Quantum free energy of a Mexican hat at T = 1/3

With ħ and Boltzmann's constant 1, H = (p_x² + p_y²)/2 + V on the whole plane, and V = −(1/2)x² − (1/2)y² + (1/4)(x² + y²)². Bound F = −T ln Z, where Z = tr e^(−H/T).

Bounds are rounded outwards (lower ones down, upper ones up), and the gaps between them come from the printed numbers, unless stated otherwise.

Expanded, V = (1/4)x⁴ + (1/2)x²y² + (1/4)y⁴ − (1/2)x² − (1/2)y².

Take a Gaussian state centred at 0 with covariances [1/2, 0; 0, 1/2] in position and [3/5, 0; 0, 3/5] in momentum. By Wick, ⟨x⁴⟩ = 3/4, ⟨x²y²⟩ = 1/4, ⟨y⁴⟩ = 3/4, ⟨x²⟩ = 1/2 and ⟨y²⟩ = 1/2, so ⟨H⟩ = 3/5 + 3/16 + 1/8 + 3/16 − 1/4 − 1/4 = 3/5. The covariances' product has eigenvalues (n + ½)² = 3/10, 3/10, and those Bose occupations give the entropy S = Σ[(n + 1)ln(n + 1) − n ln n] ≈ 0.3881. Any state has ⟨H⟩ − TS ≥ F (Gibbs–Bogoliubov), so F ≤ 0.4707.

Oscillator states |n,m⟩ of frequencies 1 and 1 have ⟨H⟩ = (3/8)n² + (1/2)nm + (3/8)m² + (5/8)n + (5/8)m + 1/2, whose lowest values are 0.500, 1.500, 1.500, 3.000, 3.250, 3.250. By Peierls's inequality their Boltzmann factors sum to at most Z, so all those with n, m ≤ 17 together give F ≤ 0.4681.

From below, V = (3/10)x² + (3/10)y² − 16/25 + P with P = (1/4)(x² + y² − 8/5)² ≥ 0. Dropping P lowers every level, and leaves a harmonic well with floor −16/25 and ω² = 3/5, 3/5. The floor plus Σ T ln(2 sinh(ω/2T)), about −0.64000 + 0.35295 + 0.35295, gives F ≥ 0.0659.

Golden–Thompson, tr e^(A+B) ≤ tr e^A e^B, puts F above its classical value: Z ≤ (T/2π) ∫e^(−V/T). The first factor is 0.05305, and interval arithmetic puts the integral at most 12.111, so F ≥ 0.1474.

Jensen's inequality for paths about their centroid (Feynman–Hibbs) smears V with variance 1/(12T) = 1/4 into (1/4)x⁴ + (1/2)x²y² + (1/4)y⁴ − 1/8. The same formula then bounds Z from below, with an integral of at least 4.6774, so F ≤ 0.4646.

Another split, picked for its gap in a larger basis, is V = (7/4)x² + (7/4)y² − 81/16 + P with P = (1/4)(x² + y² − 9/2)². Now keep P, and let Π project on the harmonic well's states of few quanta. The levels of ΠHΠ bound F from above. Replacing P by the smaller PΠ(ΠPΠ)⁻¹ΠP (Bazley–Fox) bounds it from below, and changes only finitely many harmonic levels, so the rest sum exactly. Gaps are relative to the estimated mean energy above V's minimum, Δ ≈ 0.825.
quanta | states | F ≥ | F ≤ | gap/Δ | time
1 | 3 | −0.225 | 0.775 | 121% | <0.01 s
2 | 6 | 0.358 | 0.464 | 13% | <0.01 s
4 | 15 | 0.4156 | 0.4182 | 0.32% | <0.01 s
6 | 28 | 0.41591 | 0.41667 | 0.092% | <0.01 s
8 | 45 | 0.416039 | 0.416074 | 0.0042% | 0.01 s
12 | 91 | 0.4160447 | 0.4160454 | 8.5×10⁻⁵% | 0.03 s
With 15 states the first levels lie in [0.459, 0.461], [1.35, 1.37], [1.35, 1.37], [2.503, 2.511], [2.503, 2.511], [2.854, 2.865]. With the first split, 45 states would leave an unrounded gap of 0.55% of Δ. That split's harmonic bound beats the first row's lower bound.

These are the bounds on F over a range of temperatures, with each simple method's parameters chosen anew.
T | harmonic: F ≥ | classical: F ≥ | 91 states | Gaussian: F ≤ | Peierls: F ≤ | Hibbs: F ≤
2/3 | −0.325 | −0.083 | [0.121, 0.122] | 0.217 | 0.195 | 0.138
1/3 | 0.065 | 0.147 | [0.416, 0.417] | 0.471 | 0.469 | 0.465
1/6 | 0.139 | 0.109 | [0.458, 0.459] | 0.500 | 0.500 | 0.633
1/12 | 0.144 | 0.013 | [0.459, 0.460] | 0.500 | 0.500 | 1.508